Stark shift of 1,3-dihydroisobenzofuran at 5 kV/cm

Treat 1,3-dihydroisobenzofuran (SMILES c1ccc2c(c1)COC2) as a rigid rotor with principal axes a, b and c, ignoring nuclear spin. Its calculated dipole (B3LYP/def2-SVPD) is 1.46 D along the a axis and 0.16 D along the c axis. With no angular momentum about the field, a state is a function of the field's direction n = (x, y, z) in the frame (a, b, c). In GHz, with its rounded rotational constants, a coupling of 0.5034 per D·kV/cm and L = −i n×∇ on the unit sphere,

H = 3.7 L_x² + 1.49 L_y² + 1.08 L_z² − 3.67x − 0.4z.

Bound its lowest eigenvalue E, and how well 5 kV/cm orients the dipole. All claims are about this model, not about experiment.

Bounds, including derived ones and any figure marked "at least", are rounded outwards (lower ones down, upper ones up), and the field term's minimum is rounded down. Gaps and percentages come from the printed bounds.

The field term alone gives E ≥ −3.69174. To use the kinetic energy, take Barta's bound E ≥ min Hψ/ψ with ψ = exp(k·n). The linear part of this local energy is (2.57k_x − 3.67)x + (5.19k_z − 0.4)z, when k_y = 0, and the rest is −3.7(n×k)_x² − 1.49(n×k)_y² − 1.08(n×k)_z². Cancelling the linear part, with k ≈ (1.43, 0, 0.0771), proves E ≥ −3.05. The better choice k = (0.87, 0, 0.059) has

Hψ/ψ ≈ −1.4341x − 0.0938z − 0.0052x² + 0.153xz − 0.8303y² − 1.1278z².

Add 1.136(x² + y² + z² − 1), which is zero, and complete the squares:

1.131(x + 0.06763z − 0.6341)² + 0.3057y² + 0.003046(z + 0.5259)² − 1.5915.

Done in exact fractions, this gives E ≥ −1.592.

From above, k = (1.08, 0, 0.07) has |⟨n⟩| = coth 2|k| − 1/(2|k|) = 0.564718, with |k| = 1.08227, and energy (0.564718/1.08227)(1.285·1.08² + 2.595·0.07² − 3.67·1.08 − 0.4·0.07). Hence E ≤ −1.294.

For a convergent ladder, keep the spherical harmonics up to J, and within the rest replace the field term by its minimum, about −3.69174. That lowers H and leaves only shell J + 1 coupled; higher shells lie above 1.08(J + 2)(J + 3) − 3.69174. At J = 0 the coupled levels solve E = −3.67²/[3(−1.122 − E)] − 0.4²/[3(1.498 − E)], the rest of shell 1 lies at 1.088, and the bound is the least of all these.

J | lower | Ritz (upper) | gap/|E| | time
0 | −2.8 | 0 | 215% | 5 ms
1 | −1.38 | −1.19 | 15% | 6 ms
2 | −1.3059 | −1.3024 | 0.27% | 6 ms
3 | −1.305104 | −1.305079 | 0.0019% | 7 ms
4 | −1.3051001 | −1.3050999 | 1.5×10⁻⁵% | 9 ms

So the exponentials miss E by 22% from below and 0.85% from above, and the ladder passes them at J = 1 and J = 2. Second-order perturbation theory, −(3.67²/2.57 + 0.4²/5.19)/3 = −1.757, is too low by at least 0.45. Harmonic libration about the field, with quanta 2.864 and 3.317, gives half their sum less 3.69174, or −0.601, too high by at least 0.70. Taken alone, the dipole along a gives [−1.2982, −1.2981] and the dipole along c gives [−0.010262, −0.010261]; their sum is too low by at least 0.0032.

E is concave in the field, and its slope against the relative field is −√(3.67² + 0.4²)⟨cos⟩, for the angle between dipole and field. At 4.95 and 5.05 kV/cm it is at least −1.284139 and −1.326147, against at most −1.305099 midway. So (−1.284139 + 1.305099)/0.01 ≤ √(3.67² + 0.4²)⟨cos⟩ ≤ (−1.305099 + 1.326147)/0.01, and for 1,3-dihydroisobenzofuran ⟨cos⟩ lies in [0.5677, 0.5702]. The last Ritz state has ⟨n⟩ = (0.569, 0, 0.035), uncertified, for a dipole along (0.994, 0, 0.108). The next eigenvalue of this H, 2.57 above E without a field, lies in [3.136496, 3.136499] by the last row's matrices, which is 4.44159 to 4.44160 above it.

Gaps and ratios use the printed bounds unless stated. Intermediate decimals and uncertified values are each rounded from full precision. The comparisons with E use the table's best bounds, which are tighter than the worked exponentials'.